Local energies of the spin-1 XX chain with rhombic anisotropy

Each site n ∈ ℤ has a spin Sₙ of length 1 (ħ = 1), and

H = Σₙ [SˣₙSˣₙ₊₁ + SʸₙSʸₙ₊₁ − [(Sˣₙ)² − (Sʸₙ)²]].

Bound the ground-state energy per site, e, by Barta's inequality with Jastrow functions.

Bounds are rounded outwards (lower ones down, upper ones and ⟨H⟩ up), but a fraction's decimal after ≈ is rounded to the nearest. Gaps come from the printed bounds.

Turning S₁, S₃, … by π about z leaves no positive off-diagonal element. The ground state is then nonnegative, so for any ψ > 0, e is an average of the local energy Hψ/ψ per site over configurations, and at least its minimum. For spins of length s and z component m, put ψ = φ Π √binomial(2s, s + m). A step from m to m ± 1 then contributes s ∓ m in place of a square root. In patterns, +, 0 and − are m = 1, 0 and −1.

For φ = 1 the local energy is −1 on the repeated pattern +, −1.5 on +0, −3 on +−, −4/3 on ++0, −7/3 on ++− and −2.25 on +0+−, and a search of all patterns finds nothing lower than −3.

For φ = Πₙ u^((Sᶻₙ)²), lowering Sᶻₙ and raising Sᶻₙ₊₁ multiplies φ by u^(−2Sᶻₙ + 2Sᶻₙ₊₁ + 2); lowering Sᶻₙ twice, by 1 (with the values before the move).

pattern | local energy | at u = 7/5
+ | −1 | −1.0000
0 | −u² | −1.9600
+0 | −1.5 | −1.5000
+− | −1 − 2u⁻² | −2.0204
+0+− | −1.25 − u⁻² | −1.7602

Each piece of the local energy depends on at most two consecutive spins, so a configuration is a path through overlapping words, and the lowest is a cycle. The table shows a few, including the lowest from a search of them all, the pattern +−, so e ≥ −99/49 ≈ −2.0204. In units of 1/1225, the pieces that depend on a word's last spin and on none later add up to −1225 on ++, −1225 on +0, −2475 on +−, −2450 on 0+, −2401 on 00, −2450 on 0−, −2475 on −+, −1225 on −0, −1225 on −−. Each is at least −2475.

For φ = Πₙ u^((Sᶻₙ)²) v^(SᶻₙSᶻₙ₊₁), lowering Sᶻₙ and raising Sᶻₙ₊₁ multiplies φ by u^(−2Sᶻₙ + 2Sᶻₙ₊₁ + 2) v^(−Sᶻₙ₋₁ + Sᶻₙ − Sᶻₙ₊₁ + Sᶻₙ₊₂ − 1); lowering Sᶻₙ twice, by v^(−2Sᶻₙ₋₁ − 2Sᶻₙ₊₁).

pattern | local energy | at u = 5/4, v = 11/12
+ | −v⁻⁴ | −1.4163
0 | −u²v⁻¹ | −1.7045
+0 | −0.5 − v | −1.4167
+− | −2u⁻²v³ − v⁴ | −1.6920
++−− | −1 − u⁻²v⁻¹ | −1.6982

With words of four spins, the search finds no cycle below the pattern 0, so e ≥ −75/44 ≈ −1.7045.

A matrix-product state of bond dimension 16 gives e ≤ −1.5891. Each row below optimizes one factor for every product of z components of its type and of even degree. The factors printed above were simplified, so a row of the same type can do better. A gap is the distance to −1.5891 as a fraction of |e| ≈ 1.5891.

products | factors | e ≥ | gap | some lowest patterns | ⟨H⟩ in ψ | time
one site | 1 | −2.00001 | 26% | 0, +− | −1.555 | 0.01 s
pairs, distance ≤ 1 | 2 | −1.700 | 7.0% | 0, +−, ++−− | −1.58569 | 0.01 s
pairs, distance ≤ 2 | 3 | −1.669 | 5.0% | 0, +−, ++−− | −1.5869 | 0.01 s
pairs, distance ≤ 3 | 4 | −1.666 | 4.8% | +, 0, +− | −1.5869 | 0.03 s
pairs, distance ≤ 4 | 5 | −1.665 | 4.8% | +, 0, +− | not computed | 0.2 s
degree ≤ 4, distance ≤ 2 | 8 | −1.616 | 1.7% | 0, +−, ++−− | −1.58833 | 0.03 s
degree ≤ 4, distance ≤ 3 | 17 | −1.603 | 0.87% | +, +−00−, +++−−− | −1.58903 | 0.1 s

So local energies and that state give −1.603 ≤ e ≤ −1.5891. The lower bound comes from the optimized factors of the row “degree ≤ 4, distance ≤ 3”, by a separate certificate that is not printed. For comparison, locally translation-invariant density matrices on four spins give e ≥ −1.5960 (0.05 s), a gap of 0.0069, which is 2.0 times narrower than the 0.0139 of local energies. Altogether, with those density matrices, −1.5960 ≤ e ≤ −1.5891.